The ground state's angular momentum in a quantum disc in a uniform field

The Hamiltonian H = (−i∇ − A)² − 6r² acts on the continuum disc r < 1, with ψ = 0 at r = 1. The field is B = 14, plus a line of 0.5 flux quanta at the centre, where ψ vanishes, so A_φ = 0.5/r + 7r. Which angular factor e^(imφ) has the lowest level E, and what is E?

Bounds are rounded outwards (lower ones down, upper ones up). Gaps come from the printed numbers.

The enclosed flux is Φ = 0.5 + 7r² quanta, and sector m has the potential (m − Φ)²/r² − 6r². Since 0.5 ≤ Φ ≤ 7.5, any m < 0 or m > 8 has a higher potential everywhere than the nearer of those two, and can't be lowest. Put x = r² and write the radial function as r^|m − 0.5| f(x). For f > 0 obeying the boundary conditions, a sector's lowest level lies within the range of Hf/f (Barta). When its numerator and denominator are expanded in x^j(1 − x)^(n − j), with n the larger degree, Hf/f is a weighted mean of the ratios of their coefficients. Numerical solutions suggest separating the sectors at 13.6.

m = 1: Hf = −4x f″ − 6f′ − (7 − 43x)f.
  f = (1 − x)(45 − 106x + 138x² − 114x³ + 62x⁴ − 20x⁵ + 3x⁶), f′ = −151 + 488x − 756x² + 704x³ − 410x⁴ + 138x⁵ − 21x⁶,
  Hf/f = (591 − 1297x + 1086x² + 670x³ − 2378x⁴ + 2176x⁵ − 881x⁶ + 129x⁷)/(45 − 106x + 138x² − 114x³ + 62x⁴ − 20x⁵ + 3x⁶).
The ratios are 591/45 ≈ 13.13, 2840/209 ≈ 13.59, 5715/447 ≈ 12.79, 7330/561 ≈ 13.07, 5907/441 ≈ 13.39, 2878/217 ≈ 13.26, 802/62 ≈ 12.94, 96/8 ≈ 12.00, all below 13.6.

m = 0: Hf = −4x f″ − 6f′ + (7 + 43x)f.
  f = (1 − x)(7 − 3x), f′ = −10 + 6x,
  Hf/f = (109 + 280x − 129x²)/(7 − 3x).
The ratios are 109/7 ≈ 15.57, 498/11 ≈ 45.27, 260/4 ≈ 65.00, all above 13.6.

m = 2: Hf = −4x f″ − 10f′ − (21 − 43x)f.
  f = (1 − x)(147 − 367x + 503x² − 468x³ + 319x⁴ − 155x⁵ + 48x⁶ − 7x⁷), f′ = −514 + 1740x − 2913x² + 3148x³ − 2370x⁴ + 1218x⁵ − 385x⁶ + 56x⁷,
  Hf/f = (2053 − 5192x + 6870x² − 4585x³ − 1245x⁴ + 6010x⁵ − 5545x⁶ + 2211x⁷ − 301x⁸)/(147 − 367x + 503x² − 468x³ + 319x⁴ − 155x⁵ + 48x⁶ − 7x⁷).
The ratios are 2053/147 ≈ 13.97, 11232/809 ≈ 13.88, 28010/2050 ≈ 13.66, 42571/3075 ≈ 13.84, 40870/2969 ≈ 13.77, 25828/1888 ≈ 13.68, 10667/771 ≈ 13.84, 2546/185 ≈ 13.76, 276/20 ≈ 13.80, all above 13.6.

m = 3: Hf = −4x f″ − 14f′ − (35 − 43x)f.
  f = (1 − x)(38 − 95x + 117x² − 84x³ + 34x⁴ − 6x⁵), f′ = −133 + 424x − 603x² + 472x³ − 200x⁴ + 36x⁵,
  Hf/f = (532 − 811x − 684x² + 3195x³ − 3578x⁴ + 1672x⁵ − 258x⁶)/(38 − 95x + 117x² − 84x³ + 34x⁴ − 6x⁵).
The ratios are 532/38 ≈ 14.00, 2381/133 ≈ 17.90, 3241/212 ≈ 15.29, 2989/194 ≈ 15.41, 1773/104 ≈ 17.05, 502/31 ≈ 16.19, 68/4 ≈ 17.00, all above 13.6.

m = 4: Hf = −4x f″ − 18f′ − (49 − 43x)f.
  f = (1 − x)(49 − 124x + 147x² − 99x³ + 37x⁴ − 6x⁵), f′ = −173 + 542x − 738x² + 544x³ − 215x⁴ + 36x⁵,
  Hf/f = (713 − 627x − 2157x² + 5230x³ − 4702x⁴ + 1885x⁵ − 258x⁶)/(49 − 124x + 147x² − 99x³ + 37x⁴ − 6x⁵).
The ratios are 713/49 ≈ 14.55, 3651/170 ≈ 21.48, 5403/262 ≈ 20.62, 4592/229 ≈ 20.05, 2471/117 ≈ 21.12, 686/33 ≈ 20.79, 84/4 ≈ 21.00, all above 13.6.

m = 5: Hf = −4x f″ − 22f′ − (63 − 43x)f.
  f = (1 − x)(67 − 181x + 224x² − 156x³ + 60x⁴ − 10x⁵), f′ = −248 + 810x − 1140x² + 864x³ − 350x⁴ + 60x⁵,
  Hf/f = (1235 − 1320x − 3299x² + 8680x³ − 7968x⁴ + 3210x⁵ − 430x⁶)/(67 − 181x + 224x² − 156x³ + 60x⁴ − 10x⁵).
The ratios are 1235/67 ≈ 18.43, 6090/221 ≈ 27.56, 8626/324 ≈ 26.62, 6984/270 ≈ 25.87, 3603/131 ≈ 27.50, 928/35 ≈ 26.51, 108/4 ≈ 27.00, all above 13.6.

m = 6: Hf = −4x f″ − 26f′ − (77 − 43x)f.
  f = (1 − x)(80 − 203x + 213x² − 108x³ + 22x⁴), f′ = −283 + 832x − 963x² + 520x³ − 110x⁴,
  Hf/f = (1198 + 1469x − 9990x² + 12855x³ − 6338x⁴ + 946x⁵)/(80 − 203x + 213x² − 108x³ + 22x⁴).
The ratios are 1198/80 ≈ 14.98, 7459/197 ≈ 37.86, 7866/201 ≈ 39.13, 3679/113 ≈ 32.56, 1268/33 ≈ 38.42, 140/4 ≈ 35.00, all above 13.6.

m = 7: Hf = −4x f″ − 30f′ − (91 − 43x)f.
  f = (1 − x)(96 − 241x + 243x² − 116x³ + 22x⁴), f′ = −337 + 968x − 1077x² + 552x³ − 110x⁴,
  Hf/f = (1374 + 3257x − 14352x² + 15945x³ − 6990x⁴ + 946x⁵)/(96 − 241x + 243x² − 116x³ + 22x⁴).
The ratios are 1374/96 ≈ 14.31, 10127/239 ≈ 42.37, 12416/239 ≈ 51.95, 6171/127 ≈ 48.59, 1742/35 ≈ 49.77, 180/4 ≈ 45.00, all above 13.6.

m = 8: Hf = −4x f″ − 34f′ − (105 − 43x)f.
  f = (1 − x)(123 − 319x + 328x² − 158x³ + 30x⁴), f′ = −442 + 1294x − 1458x² + 752x³ − 150x⁴,
  Hf/f = (2113 + 4640x − 21065x² + 23194x³ − 9944x⁴ + 1290x⁵)/(123 − 319x + 328x² − 158x³ + 30x⁴).
The ratios are 2113/123 ≈ 17.18, 15205/296 ≈ 51.37, 18625/282 ≈ 66.05, 8969/142 ≈ 63.16, 2374/37 ≈ 64.16, 228/4 ≈ 57.00, all above 13.6.

So the ground state has m = 1. Polynomials fitted to flatten Hf/f about the numerical energies, checked exactly, for it and for m = 2, which lies about 0.616 higher:
degree | E ≥ | E ≤ | m = 2 level ≥ | ≤ | E's gap/splitting | seconds
3 | 6 | 21 | 1 | 22 | 24 | 0.01
4 | 9.6 | 15.4 | 7.7 | 16.1 | 9.4 | 0.01
6 | 13.06 | 13.31 | 13.65 | 13.97 | 0.41 | 0.02
8 | 13.2060 | 13.2101 | 13.8213 | 13.8270 | 0.0067 | 0.03
11 | 13.2081815 | 13.2081848 | 13.8241460 | 13.8241504 | 5.4e-6 | 0.04

The candidate sectors' lowest levels are about 27.208 (m = 0), 13.208 (m = 1), 13.824 (m = 2), 15.949 (m = 3), 19.896 (m = 4), 25.845 (m = 5), 33.898 (m = 6), 44.109 (m = 7) and 56.509 (m = 8). The commutator bound H ≥ B − 6r² gives only 8.

The lowest sector as B is scaled, with the flux line fixed:
factor | m | lower | upper
0.3 | 1 | 7.3173 | 7.3174
0.55 | 1 | 8.4285 | 8.4286
0.85 | 1 | 11.3430 | 11.3431
1 | 1 | 13.2081 | 13.2082
1.1 | 1 | 14.5393 | 14.5394